Boundary terms in a cluster bound for the extended Hubbard model of poly(vinylene sulfide)

An infinite chain of C2H2S units is modelled by one π orbital on each of the sites A, B (carbon); C (sulfur). Each cell's bonds, with the far end's cell offset in brackets, are of two types:
  α: A–B, with t = 2.6
  β: B–C, C–A(1), with t = 1.7
Each site has two bonds.

  H = Σ_bonds [−t T_ij + V q_i q_j] + Σ_sites (U/2) q_i²,

with T_ij = Σ_σ (c†_iσ c_jσ + h.c.) and q_i = n_i − Z_i. Here V = 5 and U = 11; Z = 1 on A and B; Z = 2 on C. Energies are in eV. There are n = 4/3 electrons per site, or 4 per cell, and e is the ground-state energy per site.

Take the cluster B0 C0 A1 B1 C1, with sites numbered 1 to 5 in that order. Sites are named by position, so B1 is site B of cell 1. Which equalities between the means of equivalent operators raise its lower bound on e most, once the weights of H's own terms are optimized?

Bounds are rounded outwards (lower ones down, upper ones up). Gaps and percentages come from the printed numbers.

Averaging a ground state over the lattice's symmetries keeps its energy and gives equivalent terms equal means. The equivalent sites are A ~ B. So if a cluster operator h has the same total coefficient, for each type of term, as one cell of H − μ Σ q_i, then 3e = ⟨h⟩, which is at least the lowest level λ of h over all sectors of particle number and Sᶻ. Each bound has its own best μ, and a cluster's means refer to a mixture of the lowest states of h with the right density. The cluster has the bonds α 34, β 12 23 45. Equal weights give
  h = −2.6 T_34 − (17/15)(T_12 + T_23 + T_45) + (11/3)(q_1² + q_3² + q_4²) + 2.75(q_2² + q_5²) + 5 q_3 q_4 + (10/3)(q_1 q_2 + q_2 q_3 + q_4 q_5) − μ[(2/3)(q_1 + q_3 + q_4) + 0.5(q_2 + q_5)],
and e ≥ −1.65037 at μ ≈ −1.77. The largest sector has 100 states. Some of the means that should agree are (uncertified)
  q_1² 0.120, q_3² 0.409, q_4² 0.408;
  q_2² 0.182, q_5² 0.037;
  T_12 0.664, T_23 0.338, T_45 0.373;
  q_1 q_2 −0.115, q_2 q_3 −0.068, q_4 q_5 −0.023;
  q_1 0.102, q_3 0.084, q_4 −0.030;
  q_2 −0.172, q_5 −0.037.
The optimized weights, at μ = 2.73, round to
  h = −2.6 T_34 − 1.33 T_12 − 1.68 T_23 − 0.39 T_45 − 0.05 q_1² + 6.11 q_3² + 4.94 q_4² + 4.45 q_2² + 1.05 q_5² + 5 q_3 q_4 + 1.32 q_1 q_2 + 5.69 q_2 q_3 + 2.99 q_4 q_5 − 0.17 q_1 − 2.71 q_3 − 2.58 q_4 − 3.17 q_2 + 0.44 q_5.
With 0, 1, 2, … electrons the lowest levels are about 68.92, 42.05, 22.20, 8.19, −1.49, −3.36, −3.766, −3.767, −3.765, −0.15, 10.54. The proved minimum gives e ≥ −3.76727/3 ≥ −1.25576. A separate certificate, not shown, has less rounded coefficients, and its own minimum over all particle numbers gives −1.25562.

Upper bounds come from trial states. Uncorrelated sites, filled at random so as to minimize just the on-site terms, have energy 0. A Hartree–Fock state (local spins up to 0.27, hardly any net spin) gives e ≤ −0.99001. Matrix-product states of bond dimension 16 and 40 give e ≤ −1.24111 and −1.24112. A gap is the distance from a lower bound to −1.24112, relative to the energy 1.24112 gained over the uncorrelated sites.

If operators F and G are equivalent in the lattice, a multiple of F − G may be added to h, and the best one forces ⟨F⟩ = ⟨G⟩. We write S_i for the spin at i, P_ij = c†_i↑ c†_i↓ c_j↓ c_j↑ + h.c., X_ij = Σ_σ (c†_iσ c_jσ + h.c.)(n_i,−σ − ½), Y_ij = Σ_σ (c†_iσ c_jσ + h.c.)(n_i,−σ − n_j,−σ)², S_ij = ½ c†_i σ c_j + h.c. (σ being the Pauli matrices) and R_kij = c†_k↑ c†_k↓ (c_i↓ c_j↑ + c_j↓ c_i↑) + h.c. For the five types of operator whose means disagree most, among simple ones on up to three orbitals, imposing just the most violated relation gives
  X_31 − X_13, with mean 0.019: e ≥ −1.25523;
  Y_45 − Y_12, with mean 0.015: e ≥ −1.25484;
  X_12 − X_45, with mean 0.014: e ≥ −1.25480;
  q_3 T_12 − q_1 T_23, with mean 0.012: e ≥ −1.25510;
  R_534 − R_234, with mean 0.008: e ≥ −1.25559.
Each step below makes such trials and keeps the best, reoptimizing all coefficients. An arrow is a translation, and ~ another symmetry.
step | F | G | their sites | ⟨F⟩, ⟨G⟩ before | both after | lower bound | its rise as a share of the starting gap
1 | X_12 | X_45 | B0 C0 → B1 C1 | 0.124, 0.110 | 0.115 | −1.25480 | 5.7%
2 | q_1 q_3² | q_3 q_1² | B0 A1 ~ A1 B0 | 0.022, 0.016 | 0.019 | −1.25449 | 2.1%
3 | X_35 | X_42 | A1 C1 ~ B1 C0 | 0.002, −0.002 | −0.0005 | −1.25417 | 2.2%
4 | X_31 | X_13 | A1 B0 ~ B0 A1 | 0.011, −0.004 | 0.007 | −1.25386 | 2.1%
5 | q_3 T_12 | q_1 T_23 | A1 B0 C0 ~ B0 C0 A1 | 0.070, 0.065 | 0.067 | −1.25362 | 1.7%
6 | S_3·S_12 | S_1·S_23 | A1 B0 C0 ~ B0 C0 A1 | 0.025, 0.018 | 0.022 | −1.25346 | 1.1%
7 | P_45 | P_23 | B1 C1 ~ C0 A1 | 0.010, 0.007 | 0.008 | −1.25336 | 0.7%

At step 3 the largest mismatch, 0.009 between X_31 and X_13, would have gained 0.00011, against 0.00032 for the one kept.

Optimizing the weights of H's terms imposes 10 relations and gives −1.25562. Whole families add to that:
family | more relations | lower bound | share of that gap closed
+ X_ij | 9 | −1.25375 | 13%
+ q_i q_j² | 9 | −1.25452 | 7.6%
+ Y_ij | 3 | −1.25455 | 7.4%
+ q_k T_ij | 7 | −1.25478 | 5.8%
+ S_i·S_j | 3 | −1.25500 | 4.3%
+ q_i² q_j² | 3 | −1.25522 | 2.8%
+ q_k² S_i·S_j | 7 | −1.25523 | 2.7%
+ S_k·S_ij | 7 | −1.25524 | 2.6%
+ q_k S_i·S_j | 7 | −1.25532 | 2.1%
+ q_k² T_ij | 7 | −1.25533 | 2.0%
+ R_kij | 7 | −1.25545 | 1.2%
+ q_i q_j | 1 | −1.25549 | 0.9%
+ q_k q_i q_j | 2 | −1.25555 | 0.5%
+ P_ij | 3 | −1.25559 | 0.2%
+ the families on up to two orbitals together | 32 | −1.25292 | 19%
+ the families on up to three orbitals together | 76 | −1.25265 | 20%
The first eight families' largest mismatches at the optimized weights are X_31 0.008 against X_13 −0.011; q_1 q_3² 0.022 against q_3 q_1² 0.015; Y_45 0.123 against Y_12 0.108; q_3 T_12 0.074 against q_1 T_23 0.062; S_1·S_2 −0.009 against S_4·S_5 −0.012; q_1² q_2² 0.060 against q_4² q_5² 0.057; q_3² S_1·S_2 −0.005 against q_1² S_2·S_3 −0.006; S_3·S_12 0.024 against S_1·S_23 0.018.
The family T_ij, with one relation, gains next to nothing alone and has no row. The last row took 2 s from a warm start, and the seven chosen relations reach 76% of its gain over their starting point.

The gap 0.01153 of the best bound splits among the terms of H by the difference of their uncertified means:
term | coefficient per site | mean in the bound | in the best trial state | part of the gap
q_i² on A and B | 11/3 | 0.28018 | 0.27505 | −0.0188
q_i² on C | 11/6 | 0.09884 | 0.08695 | −0.0218
T_ij on α bonds | −13/15 | 1.64174 | 1.65136 | −0.0083
q_i q_j on α bonds | 5/3 | −0.22867 | −0.23032 | −0.0028
T_ij on β bonds | −17/15 | 0.43813 | 0.40166 | 0.0413
q_i q_j on β bonds | 10/3 | −0.04820 | −0.04164 | 0.0219

Result: −1.25265 ≤ e ≤ −1.24112 eV, a gap of 0.93%. The lower bound comes from adding the families on up to three orbitals together, by a separate certificate that is not shown. The best mean-field energy found, −0.99001, is too high by 0.25111 to 0.26264.